Replacing an exponential by a rational function for an exponential well in three dimensions

(a) A particle in three dimensions has H = −∇² + V with V = 2r − 150e^(−r) (ħ²/2m = 1). E₀ is its lowest energy. Enclose E₀ using only rational arithmetic for the lower bound.
(b) E₀ is its lowest energy with angular momentum ℓ = 2. The rest is as in (a).
(c) E₀ is its lowest energy with angular momentum ℓ = 3. The rest is as in (a).

Bounds are rounded outwards (lower ones down, upper ones up). Gaps and percentages come from the rounded numbers as printed.

(a) The ground state has no node, so work among radial states. Here ∇²ψ = ψ″ + 2ψ′/r, with weight r².

For real W(r), integrating ‖ψ′ + Wψ‖² by parts gives H = A†A + U, with A = d/dr + W and U = V + div W − W², where div W = W′ + 2W/r (it is enough to treat ψ that vanish near r = 0). As A†A ≥ 0, E₀ ≥ inf U, and a number lies under U if the difference can be written with no negative term. Cutting the series of e^r makes the well deeper, so V may be replaced by a rational function under it.

With V ≥ 2r − 150/(1 + r) and W = (11r + 1)/(r + 1),
  div W − W² = −(121r³ − 33r − 2)/(r(r + 1)²)
  r(r + 1)²(U + 491/5) = 2r⁴ − 94r³/5 + 242r²/5 − 94r/5 + 2 = 2(r² − 47r/10 + 1)² + 11r²/50 ≥ 0
so E₀ ≥ −491/5 = −98.2.

With V ≥ 2r − 150/(1 + r + r²/2) and W = (129r + 2)/(4(r² + 2r + 2)),
  div W − W² = −(16125r³ − 1548r² − 3108r − 32)/(16r(r² + 2r + 2)²)
  r(r² + 2r + 2)²(U + 92) = 2r⁶ + 100r⁵ + 384r⁴ − 8893r³/16 + 963r²/4 − 151r/4 + 2 = (r − 1/2)²[(14161/32)(r − 16/119)² + 2r⁴ + 291r³/4 + 399r²/32] + 117r⁵/4 + 5r⁴/4 ≥ 0
so E₀ ≥ −92.

Upper bound. With the true V, ψ = e^(−ar) has ⟨H⟩ = a² + 3/a − 150(2a/(2a + 1))³, least near a = 4.18. For a = 4, E₀ ≤ 16 + 3/4 − 150(8/9)³ = −86119/972 < −88.5.

So −92.0 ≤ E₀ ≤ −88.5, a gap of 20% of the kinetic energy (17.2). Numerically (uncertified) E₀ ≈ −90.97. On the same scale the lower bounds −98.2 and −92.0 miss it by 42% and 6.0%, and the upper by 14%.

(b) Writing ψ = r²Yf(r), with Y a spherical harmonic, makes f a radial function in 7 dimensions, with ∇²f = f″ + 6f′/r and weight r⁶.

For real W(r), integrating ‖f′ + Wf‖² by parts gives H = A†A + U, with A = d/dr + W and U = V + div W − W², where div W = W′ + 6W/r (it is enough to treat f that vanish near r = 0).

With V ≥ 2r − 150/(1 + r) and W = (9r + 1)/(r + 1),
  div W − W² = −(81r³ − 36r² − 67r − 6)/(r(r + 1)²)
  r(r + 1)²(U + 199/3) = 2r⁴ − 32r³/3 + 62r²/3 − 50r/3 + 6 = (r − 2)²[2(r − 2/3)² + 11/18] + r²/2 ≥ 0
so E₀ ≥ −199/3 > −66.4.

With V ≥ 2r − 150/(1 + r + r²/2) and W = 82r/(3(r² + 2r + 2)),
  div W − W² = −82(67r² − 36r − 42)/(9(r² + 2r + 2)²)
  (r² + 2r + 2)²(U + 166/3) = 2r⁵ + 190r⁴/3 + 712r³/3 − 4066r²/9 + 536r/3 + 4 = (r − 3/4)²(2r³ + 199r²/3 + 8057r/24 + 64/9) + 265r²/36 + 191r/384 ≥ 0
so E₀ ≥ −166/3 > −55.4.

Upper bound. With the true V, f = e^(−ar) has ⟨H⟩ = a² + 7/a − 150(2a/(2a + 1))⁷, least near a = 5.02. For a = 5, E₀ ≤ 25 + 7/5 − 150(10/11)⁷ < −50.5.

So −55.4 ≤ E₀ ≤ −50.5, a gap of 19% of the kinetic energy (25.3). Numerically (uncertified) E₀ ≈ −51.62. On the same scale the lower bounds −66.4 and −55.4 miss it by 58% and 15%, and the upper by 4.4%.

(c) Writing ψ = r³Yf(r), with Y a spherical harmonic, makes f a radial function in 9 dimensions, with ∇²f = f″ + 8f′/r and weight r⁸.

For real W(r), integrating ‖f′ + Wf‖² by parts gives H = A†A + U, with A = d/dr + W and U = V + div W − W², where div W = W′ + 8W/r (it is enough to treat f that vanish near r = 0).

With V ≥ 2r − 150/(1 + r) and W = 4,
  div W − W² = −16(r − 2)/r
  r(r + 1)(U + 58) = 2r³ + 44r² − 76r + 32 = 2r(r − 1)² + 48(r − 13/16)² + 5/16 ≥ 0
so E₀ ≥ −58.

With V ≥ 2r − 150/(1 + r + r²/2) and W = (17r + 4)/(2(r + 1)),
  div W − W² = −(289r³ − 136r² − 346r − 64)/(4r(r + 1)²)
  r(r + 1)²(r² + 2r + 2)(U + 85/2) = 2r⁶ − 87r⁵/4 + 147r⁴/2 + 39r³/2 − 84r² − 10r + 32 = r(r − 3/4)²[2r(r − 75/16)² + 39r/128 + 6171/64] + (4575/128)(r − 9/10)² + 101r/1024 + 1561/512 ≥ 0
so E₀ ≥ −85/2 = −42.5.

With V ≥ 2r − 150/(1 + r + r²/2 + r³/6) and W = 5,
  div W − W² = −5(5r − 8)/r
  r(r³ + 3r² + 6r + 6)(U + 125/3) = 2r⁵ + 68r⁴/3 + 102r³ + 232r² − 560r + 240 = (r − 3/4)²(2r³ + 77r²/3 + 1115r/8 + 3413/8) + 197r/128 + 3/128 ≥ 0
so E₀ ≥ −125/3 > −41.7.

Upper bound. With the true V, f = e^(−ar) has ⟨H⟩ = a² + 9/a − 150(2a/(2a + 1))⁹, least near a = 5.18. For a = 5, E₀ ≤ 25 + 9/5 − 150(10/11)⁹ < −36.8.

So −41.7 ≤ E₀ ≤ −36.8, a gap of 18% of the kinetic energy (27.1). Numerically (uncertified) E₀ ≈ −37.60. On the same scale the lower bounds −58.0, −42.5 and −41.7 miss it by 75%, 18% and 15%, and the upper by 3.0%.